A few dressed operators in place of all of T1 and T2: 10 electrons in 7 orbitals of the hydroperoxide ion

The hydroperoxide ion (HO₂⁻, SMILES O[O-], with its heavy atoms numbered from the left). It lies in the xy plane. Bond lengths in Å: O1–O2 1.46; O1–H 0.96. We keep 10 electrons in 7 localized RHF/cc-pVDZ orbitals, and freeze the other 8. Filled in the mean field: 1 = σ(O1–H), 2 = sp(O1), 3 = σ(O1–O2), 4 = pz(O1), 5 = p(O2). Empty: 6 = σ*(O1–O2), 7 = σ*(O1–H).

H = Σ h_pq E_pq + ½ Σ (pq|rs)(E_pq E_rs − δ_qr E_ps), where E_pq = a_p†a_q + b_p†b_q, and a and b annihilate up and down electrons. Our bounds are for this finite model, defined by these rounded integrals, with h_pq = h_qp, (pq|rs) = (qp|rs) = (rs|pq) and all others zero. Repulsion integrals under 15 were replaced by their mean field. All energies are in millihartree.
h11 = −5483, h22 = −5591, h33 = −5563, h44 = −5356, h55 = −3725, h66 = −4477, h77 = −4077, h12 = −345, h13 = −292, h15 = 55, h16 = −74, h17 = −1020, h23 = −254, h25 = −53, h26 = −72, h27 = 21, h35 = 1, h36 = −686, h37 = 5, h57 = −15, h67 = 68
(11|11) = 839, (11|22) = 572, (11|33) = 540, (11|44) = 642, (11|55) = 305, (11|66) = 458, (11|77) = 707, (22|22) = 893, (22|33) = 570, (22|44) = 721, (22|55) = 303, (22|66) = 495, (22|77) = 538, (33|33) = 757, (33|44) = 607, (33|55) = 510, (33|66) = 675, (33|77) = 487, (44|44) = 772, (44|55) = 323, (44|66) = 512, (44|77) = 568, (55|55) = 757, (55|66) = 615, (55|77) = 288, (66|66) = 717, (66|77) = 419, (77|77) = 664
(12|12) = 29, (13|13) = 32, (14|14) = 57, (16|16) = 21, (17|17) = 181, (23|23) = 40, (24|24) = 104, (26|26) = 38, (27|27) = 45, (34|34) = 41, (35|35) = 21, (36|36) = 205, (37|37) = 20, (46|46) = 21, (47|47) = 26, (56|56) = 31, (67|67) = 15
(11|12) = 34, (11|13) = 36, (11|17) = 90, (11|23) = −15, (11|26) = −25, (11|27) = 59, (11|36) = 149, (11|37) = 22, (22|12) = 18, (22|13) = −15, (22|16) = −29, (22|17) = 172, (22|26) = −23, (22|27) = −42, (22|36) = 181, (22|37) = −38, (22|67) = −45, (33|13) = 44, (33|16) = 34, (33|17) = 130, (33|23) = 51, (33|26) = 49, (33|27) = −25, (33|36) = 65, (44|12) = 33, (44|13) = 27, (44|17) = 171, (44|23) = 25, (44|36) = 176, (44|67) = −15, (55|16) = 29, (55|17) = 28, (55|26) = 42, (55|36) = −163, (55|57) = 15, (66|13) = 22, (66|16) = 30, (66|17) = 105, (66|23) = 26, (66|26) = 44, (66|27) = −17, (66|36) = −52, (77|13) = 20, (77|17) = 40, (77|27) = 44, (77|36) = 128
(12|17) = 28, (12|23) = −20, (12|26) = −22, (12|27) = 25, (13|16) = 23, (13|36) = 16, (13|37) = 19, (13|67) = 16, (14|24) = 43, (14|34) = 21, (14|47) = 30, (16|37) = 15, (17|36) = 70, (23|26) = 36, (23|27) = −27, (23|36) = 19, (24|34) = 32, (24|46) = 18, (24|47) = 19, (26|27) = −24, (34|46) = 27, (35|56) = −23, (37|67) = 16

Can we bound the energy E of the lowest singlet to within 0.15 with a few well-chosen sums of cubic operators? The variational 2-RDM (two-electron reduced density matrix) lower bound, or bootstrap, is a semidefinite program. Its unknowns are the one- and two-body moments (expectation values), and it minimizes ⟨H⟩ under conditions that the true state meets. The moments that it finds, the minimizer, need not be those of any state. They can be taken real, and averaged over spin rotations and the changes of orbitals' signs that leave H unchanged. We start with the sum rules ⟨N⟩ = 10, ⟨E_pq N⟩ = 10⟨E_pq⟩ and ⟨S²⟩ = 0, and with ⟨O†O⟩ ≥ 0 for every O that removes two electrons (the P condition), adds two (Q) or moves one (G). The three-index conditions T1 and T2 are large, so we impose them only on a few chosen operators, such as eigenvectors of their matrices at the current minimizer. Each can give a separate inequality, or a row of a small matrix, which covers their combinations too. At each step we try further conditions, shortlist them by their results, and from that list keep the cheapest that meets the target, or else the cheapest that gains at least nine tenths as much as the best.

For orbital 1, say, α1 = a1†a1, β1 = b1†b1, α1′ = 1 − α1, n1 = E11, m1 = 2 − n1, S1 is its spin, and z1 and d1 project on zero and double occupation. A configuration lists the number of electrons in each orbital. The upper bound comes from a trial state, here the lowest singlet eigenvector, at −27749.135. Its main configurations, with their weights rounded down, are 2222200 96.6%, 2202220 1.6%, 0222202 0.85%, 1212211 0.27%, 2222020 0.14%, 2212210 0.07%. Numbers are computed in floating point unless they are called proved. Proved bounds are rounded outwards. Unproved energies and gains can be off by 1 in their last digit, as we round them so that they add up. Working uses the printed numbers, an expectation value given without working uses the unrounded moments, and a 0 may be a small number rounded.

Step 1. P, Q and G give −27751.400, which leaves a gap of 2.265. We show a few of the moments, rounded, in units of 10⁻⁴. We mostly pick ones that differ a lot from the trial state's, or that a test below depends on.
moment | meaning | trial state | minimizer
d7 | σ*(O1–H) doubly occupied | 104 | 116
m1n6 | holes in σ(O1–H) times electrons in σ*(O1–O2) | 46 | 139
m5n7 | holes in p(O2) times electrons in σ*(O1–H) | 2 | 69
n6n7 | electrons in σ*(O1–O2) times electrons in σ*(O1–H) | 42 | 173
E71² | a pair from σ(O1–H) to σ*(O1–H) | −1857 | −1933
E61E73 | electrons from σ(O1–H) to σ*(O1–O2) and from σ(O1–O2) to σ*(O1–H) | 90 | −90
E73E16 | electrons from σ(O1–O2) to σ*(O1–H) and from σ*(O1–O2) to σ(O1–H) | −1 | −19
Against the trial state, the minimizer changes the terms of H that move no electrons by +3.83. Among the others, it saves most on moving a pair from σ(O1–H) to σ*(O1–H) (−1.37), then two electrons from σ(O1–H) and σ(O1–O2) to σ*(O1–O2) and σ*(O1–H) (−1.17), then a pair from σ(O1–O2) to σ*(O1–O2) (−0.95).
With K = n6 + n7 electrons excited, ⟨K(K − 1)⟩/⟨K⟩ would be 1 for double excitations alone. It is 1.02 in the trial state and 1.37 in the minimizer, whose excitations come in larger bunches.

Erdahl's T1 condition is ⟨O†O + OO†⟩ ≥ 0 for any sum O of products of three annihilators. The three-body terms cancel. T2 is like T1, but for products of a creator followed by two annihilators.
We count one eigenvector for each spin multiplet, and mark the quartets with a star. T1's lowest eigenvalues are −17, −14, −12, −11, −10, −7.4, −5.9, −4.1. T2's lowest eigenvalues are −35, −31, −30, −29, −27, −26, −24, −23. The lowest eigenvector of T2 begins 0.33 a7†b6a3 − 0.32 b7†b7b1 − 0.28 a7†a7b1 + 0.23 b6†b6b1 + 0.23 a7†b7a7. These terms carry 40% of its weight, and on their own give ⟨O†O + OO†⟩ = 50, so the small terms are what makes it negative.

To find the numbered tests, we scan thousands of simple three-index inequalities at the minimizer, and pick a few that it breaks, favouring short ones with a large estimated gain.

(1) This tests the amplitude for moving two electrons from σ(O1–O2) and σ*(O1–O2) to σ(O1–H) and σ*(O1–H) with the T2 operators u = b7†a6a7, v = b3†a1a7 and w = b3†a3a6, writing (u,v) for ⟨u†v + vu†⟩.
(u,u) = ⟨α6α7β7′ + α6′α7′β7⟩ = ⟨½ n7 − d7 + ⅔ S6·S7⟩ = ½(266) − 116 + ⅔(−25) ≈ 0.3
(v,v) = ⟨α1β3′α7 + α1′β3α7′⟩ = ⟨½ m1 − ¼ m1m3 − ¼ m1n7 + ¼ m3n7 + ⅓ S1·S3 + ⅓ S1·S7 + ⅓ S3·S7⟩ = ½(232) − ¼(74) − ¼(436) + ¼(93) + ⅓(−16) + ⅓(−16) + ⅓(13) ≈ 5.4
(w,w) = ⟨α3β3′α6 + α3′β3α6′⟩ = ⟨½ m3 − z3 + ⅔ S3·S6⟩ = ½(396) − 178 + ⅔(−21) = 6
(u,v) = ⟨−a1†b7†b3a6⟩ = ⟨−⅙ E13E76 − ⅓ E73E16⟩ = −⅙(−22) − ⅓(−19) = 10
(u,w) = ⟨a3†b7†b3a7⟩ = ⟨−⅔ S3·S7⟩ = −⅔(13) ≈ −8.7
(v,w) = ⟨a1†a7†a6a3⟩ = ⟨⅙ E13E76 − ⅙ E73E16⟩ = ⅙(−22) − ⅙(−19) = −0.5
For O = 2u − v + w, (O,O) = 4(0.3) + 5.4 + 6 − 4(10) + 4(−8.7) − 2(−0.5) ≈ −61, which is impossible. The trial state gives 11.5. Mixing in 61/72.5 ≈ 84% of the trial state would repair it, so alone it can close at most that much of the gap.

T2′ extends T2 by letting each of its two squares add its own single annihilators, on any of the same orbitals, to O. Three sets in braces give the orbitals for each of O's three factors. Hastings's perturbative operators are [T, a_p] for empty p and [T†, a_p] for filled p, where T = ½ Σ (pi|qj) E_pi E_qj/(ε_i + ε_j − ε_p − ε_q), over filled i, j and empty p, q, has the double excitations of first-order perturbation theory, and ε is the diagonal of the Fock matrix.
A condition's cost is its number of Lagrange multipliers: one for an equation or inequality, and r(r + 1)/2 for each spin block with r rows, which makes 3724 for P, Q and G. Its gain is the rise in the bound when we add it and solve again.
To search for good orbitals for a type of condition, we estimate the gains of many choices, solve with up to three of the most promising, and list the best. Other candidates may just take the orbitals of a numbered test. In all we solve with 14 conditions, and list 12.
condition | cost | gain
lowest T1 eigenvector | 1 | 0.102
lowest T2 eigenvector | 1 | 0.238
(1) alone | 1 | 0.114
6 lowest T1 eigenvectors as separate inequalities | 6 | 0.262
6 lowest T2 eigenvectors as separate inequalities | 6 | 0.636
6 lowest T1 eigenvectors as one matrix | 21 | 0.326
6 lowest T2 eigenvectors as one matrix | 21 | 0.738
11 lowest T1 eigenvectors as one matrix | 66 | 0.407
12 lowest T2 eigenvectors as one matrix | 67 | 0.824
T2 on {6,7}†{7}{1,2,3} | 99 | 0.117
T2′ on the commutators [H, a_p] | 231 | 0.000
T2′ on the perturbative operators | 231 | 0.005
We keep the 12 lowest T2 eigenvectors as one matrix, and the gap falls to 1.441.

Step 2.
moment | meaning | trial state | minimizer
m5 | holes in p(O2) | 31 | 43
m1n7 | holes in σ(O1–H) times electrons in σ*(O1–H) | 395 | 419
n6n7 | electrons in σ*(O1–O2) times electrons in σ*(O1–H) | 42 | 71
S3·S7 | spin correlation of σ(O1–O2) and σ*(O1–H) | 7 | 9
E71² | a pair from σ(O1–H) to σ*(O1–H) | −1857 | −1905

T1's lowest eigenvalues are −7.0, −6.2, −3.7, −2.8, −2.0, −1.1, −0.8, −0.5. T2's lowest eigenvalues are −12, −11, −10, −8.9, −8.6, −7.7*, −7.3, −6.9. The lowest eigenvector of T2 begins 0.45 a1†b6a3 + 0.28 a7†b6a6 − 0.24 a3†a7b3 + 0.23 b1†b6b3 − 0.23 a1†b7a1. These terms carry 44% of its weight, and on their own give ⟨O†O + OO†⟩ = 533.

(2) This tests the amplitude for moving a pair from σ(O1–H) to σ(O1–O2) with the T2 operators u = E37a1, v = E13a7 and w = E17a3.
(u,u) = ⟨m1 − ½ m1m3 − ½ m1n7 + ½ m3n7 − 2 S3·S7⟩ = −2, which is already impossible
(v,v) = ⟨m3 − ½ m1m3 + ½ m1n7 − ½ m3n7 − 2 S1·S3⟩ = 580
(w,w) = ⟨m3 − ½ m1m3 + ½ m1n7 − ½ m3n7 − 2 S1·S7⟩ = 583
(u,v) = ⟨−½ E31²⟩ = −19
(u,w) = ⟨−½ E31²⟩ = −19
(v,w) = ⟨−½ m3 + ¼ m1m3 − ¼ m1n7 + ¼ m3n7 + S1·S3 + S1·S7 − S3·S7⟩ = −315
For O = 13u + v + w, (O,O) = 169(−2) + 580 + 583 + 26(−19) + 26(−19) + 2(−315) = −793, which is impossible. The trial state gives 640.

Eigenvectors halfway to the trial state are taken at the mean of its moments and the minimizer's.
We solve with 12 conditions, and list 10.
condition | cost | gain
lowest T1 eigenvector | 1 | 0.090
lowest T2 eigenvector | 1 | 0.177
6 lowest T1 eigenvectors as separate inequalities | 6 | 0.151
6 lowest T2 eigenvectors as separate inequalities | 6 | 0.275
(2) with any coefficients | 6 | 0.013
5 lowest T1 eigenvectors halfway to the trial state as one matrix | 15 | 0.186
6 lowest T2 eigenvectors as one matrix | 16 | 0.362
6 lowest T1 eigenvectors as one matrix | 21 | 0.194
T2 on {1,2,3}†{7}{1,3} | 99 | 0.030
6 lowest T2 eigenvectors in one matrix with those kept | 139 | 0.444
We keep the 6 lowest T2 eigenvectors in one matrix with those kept, and the gap falls to 0.997.

Step 3. The unit is now 10⁻⁵.
moment | meaning | trial state | minimizer
z4 | pz(O1) empty | 37 | 54
n6n7 | electrons in σ*(O1–O2) times electrons in σ*(O1–H) | 423 | 689
S4·S6 | spin correlation of pz(O1) and σ*(O1–O2) | 0 | −14
S5·S7 | spin correlation of p(O2) and σ*(O1–H) | 0 | −37
E71E63 | electrons from σ(O1–H) to σ*(O1–H) and from σ(O1–O2) to σ*(O1–O2) | −9459 | −9770

T1's lowest eigenvalues are −49, −40, −19, −15, −10, −8.2, −5.5. T2's lowest eigenvalues are −86, −83, −72, −68, −64, −60, −58*, −56. The lowest eigenvector of T2 begins 0.30 a3†b6a3 − 0.30 a3†a6b3 − 0.28 a6†a6b3 − 0.25 b6†b6b3 + 0.23 a3†b7a1. These terms carry 37% of its weight, and on their own give ⟨O†O + OO†⟩ = 9849.

(3) This tests a diagonal element of T2 on pz(O1) and σ*(O1–O2), with u = b4†a4a6.
(u,u) = ⟨α4β4′α6 + α4′β4α6′⟩ = ⟨½ m4 − z4 + ⅔ S4·S6⟩ = ½(110) − 54 + ⅔(−14) ≈ −8.3, which is impossible. The trial state gives 0.

condition | cost | gain
lowest T1 eigenvector | 1 | 0.047
(3) alone | 1 | 0.006
6 lowest T1 eigenvectors as separate inequalities | 6 | 0.057
6 lowest T2 eigenvectors as separate inequalities | 6 | 0.108
7 lowest T1 eigenvectors as separate inequalities | 7 | 0.058
12 lowest T2 eigenvectors as separate inequalities | 12 | 0.124
6 lowest T1 eigenvectors as one matrix | 21 | 0.077
6 lowest T2 eigenvectors as one matrix | 21 | 0.179
T2′ on the perturbative operators | 231 | 0.005
6 lowest T2 eigenvectors in one matrix with those kept | 256 | 0.295
We keep the 6 lowest T2 eigenvectors in one matrix with those kept, and the gap falls to 0.702.

Step 4.
moment | meaning | trial state | minimizer
m5 | holes in p(O2) | 312 | 406
z4 | pz(O1) empty | 37 | 44
n6n7 | electrons in σ*(O1–O2) times electrons in σ*(O1–H) | 423 | 587
S1·S4 | spin correlation of σ(O1–H) and pz(O1) | 0 | 7
E61E73 | electrons from σ(O1–H) to σ*(O1–O2) and from σ(O1–O2) to σ*(O1–H) | 904 | 454
Against the trial state, the minimizer changes the terms of H that move no electrons by +1.47. Among the others, it saves most on moving two electrons from σ(O1–H) and σ(O1–O2) to σ*(O1–O2) and σ*(O1–H) (−0.39), then an electron from σ(O1–O2) to σ*(O1–O2) (−0.38), then a pair from σ(O1–H) to σ*(O1–H) (−0.36).

T1's lowest eigenvalues are −37, −19, −12, −0.9. T2's lowest eigenvalues are −56, −54, −46, −45, −42, −41, −38, −38. The lowest eigenvector of T2 begins 0.31 b5†b7b1 − 0.26 a7†b7a7 + 0.25 a7†b7a1 − 0.25 a1†b1a1 − 0.23 a7†a7b1. These terms carry 34% of its weight, and on their own give ⟨O†O + OO†⟩ = 6366.

(4) This tests the spins and occupations of σ(O1–H) and pz(O1) with the T2′ operators u = a4E41 and v = m4a1.
(u,u) = ⟨m4 − z4 − 2 S1·S4⟩ = 91 − 44 − 2(7) = 33
(v,v) = ⟨m4 + 2 z4⟩ = 91 + 2(44) = 179
(u,v) = ⟨½ m4 + z4⟩ = ½(91) + 44 = 89.5
For O = 2u − v, (O,O) = 4(33) + 179 − 4(89.5) = −47, which is impossible. The trial state gives 0.

condition | cost | gain
lowest T1 eigenvector | 1 | 0.040
lowest T2 eigenvector | 1 | 0.045
(4) alone | 1 | 0.006
4 lowest T1 eigenvectors as separate inequalities | 4 | 0.044
3 lowest T1 eigenvectors halfway to the trial state as one matrix | 6 | 0.048
6 lowest T2 eigenvectors as separate inequalities | 6 | 0.106
4 lowest T1 eigenvectors as one matrix | 10 | 0.047
6 lowest T2 eigenvectors as one matrix | 21 | 0.119
6 lowest T2 eigenvectors in one matrix with those kept | 409 | 0.204
We keep the 6 lowest T2 eigenvectors in one matrix with those kept, and the gap falls to 0.498.

Step 5.
moment | meaning | trial state | minimizer
z4 | pz(O1) empty | 37 | 40
m5n7 | holes in p(O2) times electrons in σ*(O1–H) | 23 | 65
n6n7 | electrons in σ*(O1–O2) times electrons in σ*(O1–H) | 423 | 507
S3·S4 | spin correlation of σ(O1–O2) and pz(O1) | 0 | 3
E71² | a pair from σ(O1–H) to σ*(O1–H) | −18570 | −18728

T1's lowest eigenvalues are −18, −7.0, −3.1, −1.4, −0.3. T2's lowest eigenvalues are −29, −27, −24, −22, −22, −21, −20*, −20. The lowest eigenvector of T2 begins 0.49 a1†a6b1 + 0.32 a6†b6a6 − 0.31 a1†b6a1 + 0.28 a7†b7a7 + 0.19 b1†b6b1. These terms carry 55% of its weight, and on their own give ⟨O†O + OO†⟩ = 1591.

(5) This tests the spins and occupations of σ(O1–O2) and pz(O1) with the T2′ operators u = a4E43 and v = m4a3.
(u,u) = ⟨m4 − z4 − 2 S3·S4⟩ = 36
(v,v) = ⟨m4 + 2 z4⟩ = 161
(u,v) = ⟨½ m4 + z4⟩ = 81
For O = 2u − v, (O,O) = 4(36) + 161 − 4(81) = −19, which is impossible. The trial state gives 0.

condition | cost | gain
(5) alone | 1 | 0.001
2 lowest T1 eigenvectors halfway to the trial state as one matrix | 3 | 0.026
5 lowest T1 eigenvectors as separate inequalities | 5 | 0.023
6 lowest T2 eigenvectors as separate inequalities | 6 | 0.036
5 lowest T1 eigenvectors as one matrix | 15 | 0.025
6 lowest T2 eigenvectors as one matrix | 21 | 0.045
12 lowest T2 eigenvectors as one matrix | 51 | 0.062
6 lowest T2 eigenvectors in one matrix with those kept | 598 | 0.077
We keep the 6 lowest T2 eigenvectors in one matrix with those kept, and the gap falls to 0.421.

Step 6.
moment | meaning | trial state | minimizer
m5 | holes in p(O2) | 312 | 338
z4 | pz(O1) empty | 37 | 41
m5n7 | holes in p(O2) times electrons in σ*(O1–H) | 23 | 54
S4·S6 | spin correlation of pz(O1) and σ*(O1–O2) | 0 | −3
E71² | a pair from σ(O1–H) to σ*(O1–H) | −18570 | −18655

T1's lowest eigenvalues are −14, −7.6, −2.4. T2's lowest eigenvalues are −22, −21, −19, −17*, −17, −15, −14, −14*. The lowest eigenvector of T2 begins 0.38 a3†a6b3 + 0.35 a3†b3a1 − 0.22 a3†b3a2 − 0.20 a3†b6a3 + 0.18 b3†b3b1. These terms carry 39% of its weight, and on their own give ⟨O†O + OO†⟩ = 7221.

(6) This tests the amplitude for moving an electron from p(O2) to σ*(O1–O2) with the T2 operators u = b4†a4a6 and v = b4†a4a5.
(u,u) = ⟨α4β4′α6 + α4′β4α6′⟩ = ⟨½ m4 − z4 + ⅔ S4·S6⟩ = −1.9, which is already impossible
(v,v) = ⟨α4β4′α5 + α4′β4α5′⟩ = ⟨½ m4 − z4 + ⅔ S4·S5⟩ = 0.3
(u,v) = ⟨−a6†a5α4′ + a6†a5β4′⟩ = ⟨⅙ E65m4 − ⅓ E64E45⟩ = 0.7
For O = 2u − v, (O,O) = 4(−1.9) + 0.3 − 4(0.7) = −10.1, which is impossible. The trial state gives 0.

condition | cost | gain
3 lowest T1 eigenvectors as separate inequalities | 3 | 0.016
2 lowest T1 eigenvectors halfway to the trial state as one matrix | 3 | 0.016
(6) with any coefficients | 3 | 0.001
3 lowest T1 eigenvectors as one matrix | 6 | 0.017
6 lowest T2 eigenvectors as separate inequalities | 6 | 0.031
6 lowest T2 eigenvectors as one matrix | 16 | 0.038
12 lowest T2 eigenvectors as one matrix | 58 | 0.056
6 lowest T2 eigenvectors in one matrix with those kept | 786 | 0.065
We keep the 6 lowest T2 eigenvectors in one matrix with those kept, and the gap falls to 0.356.

We stop here, at our limit of six steps.

These six additions cost 2255, and fall short of the target. Leaving out each addition in turn would lose 0.000, 0.000, 0.000, 0.000, 0.000 and 0.065. For comparison, P, Q and G would leave 1.516 with all of T1 at a cost of 6958, or 0.043 with all of T2′ at a cost of 74781.

For the conditions that we kept, the Lagrange multipliers write H as a constant plus terms with nonnegative expectation values (a sum-of-squares certificate, too long to print). Rounding them and the trial state, checking in exact arithmetic and rounding the result outwards proves −27749.492 ≤ E ≤ −27749.135.
Evaluating the certificate in the trial state shows where the remaining gap is, rounded so as to add up: 0.010 in P, 0.059 in Q, 0.091 in G, 0.023 in step 5's addition and 0.173 in step 6's addition. The other conditions have under 0.001 each.